Bazley's bounds for two electrons on a sphere, with screened Coulomb repulsion

Two electrons on the surface of a sphere in ℝ³ have H = −½(∇₁² + ∇₂²) + V, with V = 3/(0.25r + r³) along the chord r, for unit radius. E is the lowest level of symmetry ¹D°, whose states are functions of r times (x₁y₂ − x₂y₁)(z₁ − z₂) + (x₁z₂ − x₂z₁)(y₁ − y₂).

Bounds are rounded outwards (lower ones down, upper ones up). Gaps come from the printed numbers.

Write the state as f(r) times the free state with orbital momenta 1 and 2. On f, H = 4 + K + V, and means ⟨…⟩ have the weight r⁵(4 − r²) on [0, 2]. Here Krᵏ = ¼k(k + 8) rᵏ − k(k + 4) rᵏ⁻², so Kr² = −12 + 5r² and Kr⁴ = −32r² + 12r⁴. ⟨Krᵏ⟩ = 0 and ⟨r⟩ = 32/21 give ⟨r²⟩ = 12/5, ⟨r³⟩ = 128/33, ⟨r⁴⟩ = 32/5, ⟨r⁵⟩ = 1536/143, ⟨r⁶⟩ = 128/7, ⟨r⁷⟩ = 2048/65, ⟨r⁸⟩ = 384/7, ⟨r⁹⟩ = 8192/85 and ⟨r¹¹⟩ = 98304/323.

K has eigenfunctions f₀ = 1, f₁ = 1 − (5/12)r² and f₂ = 1 − r² + (7/32)r⁴, at 0, 5 and 12, and ⟨f₁²⟩ = ⟨1 − (5/6)r² + (25/144)r⁴⟩ = 1 − 2 + 10/9 = 1/9 and ⟨f₂²⟩ = ⟨1 − 2r² + (23/16)r⁴ − (7/16)r⁶ + (49/1024)r⁸⟩ = 1 − 24/5 + 46/5 − 8 + 21/8 = 1/40. If P projects on the first n, Schwarz's inequality gives Bazley's V ≥ P(PV⁻¹P)⁻¹P. K plus this smaller operator is an n × n matrix with all other levels untouched, so its levels are lower bounds. V⁻¹ = (0.25r + r³)/3 needs
⟨f₀|0.25r + r³|f₀⟩ = ⟨(1/4)r + r³⟩ = 8/21 + 128/33 = 328/77
⟨f₀|0.25r + r³|f₁⟩ = ⟨(1/4)r + (43/48)r³ − (5/12)r⁵⟩ = 8/21 + 344/99 − 640/143 = −5584/9009
⟨f₁|0.25r + r³|f₁⟩ = ⟨(1/4)r + (19/24)r³ − (455/576)r⁵ + (25/144)r⁷⟩ = 8/21 + 304/99 − 280/33 + 640/117 = 1312/3003
⟨f₀|0.25r + r³|f₂⟩ = ⟨(1/4)r + (3/4)r³ − (121/128)r⁵ + (7/32)r⁷⟩ = 8/21 + 32/11 − 132/13 + 448/65 = 428/15015
⟨f₁|0.25r + r³|f₂⟩ = ⟨(1/4)r + (31/48)r³ − (161/128)r⁵ + (941/1536)r⁷ − (35/384)r⁹⟩ = 8/21 + 248/99 − 1932/143 + 3764/195 − 448/51 = −81352/765765
⟨f₂|0.25r + r³|f₂⟩ = ⟨(1/4)r + (1/2)r³ − (105/64)r⁵ + (85/64)r⁷ − (1743/4096)r⁹ + (49/1024)r¹¹⟩ = 464738/4849845.
Normalized, V⁻¹ ≈ [[1.420, −0.6198, 0.06009], [−0.6198, 1.311, −0.6719], [0.06009, −0.6719, 1.278]], which is inverted before rounding.
n = 1 gives the level 3/(328/77) ≈ 0.704 < 5, so E − 4 ≥ 0.704.
For n = 2, inverting and adding K gives [[0.88747, 0.41968], [0.41968, 5.96143]], with lowest eigenvalue 3.42445 − √(2.53698² + 0.41968²) ≈ 0.853 < 12, so E − 4 ≥ 0.852.
For n = 3, inverting and adding K gives [[0.9473, 0.5820, 0.2615], [0.5820, 6.4022, 0.7100], [0.2615, 0.7100, 13.1437]], with lowest eigenvalue 0.883 < 21, so E − 4 ≥ 0.883.

Rayleigh–Ritz in the same functions gives upper bounds. Here are the bounds on E − 4, with gaps relative to V's shift of this level, about 0.894.
n | lower | upper | gap
1 | 0.704 | 0.988 | 32%
2 | 0.852 | 0.904 | 5.8%
4 | 0.8904 | 0.8943 | 0.44%
8 | 0.893693 | 0.893788 | 0.011%
16 | 0.8937769 | 0.8937787 | 0.00020%
32 | 0.893778451 | 0.893778497 | 5.1×10⁻⁶%
Even functions miss the cusp f′(0)/f(0) = 12/5. Inner projections and Rayleigh–Ritz on 8 powers of r, odd ones included (30 ms), give 0.893778469 ≤ E − 4 ≤ 0.893778496. Altogether 4.893778469 ≤ E ≤ 4.893778496.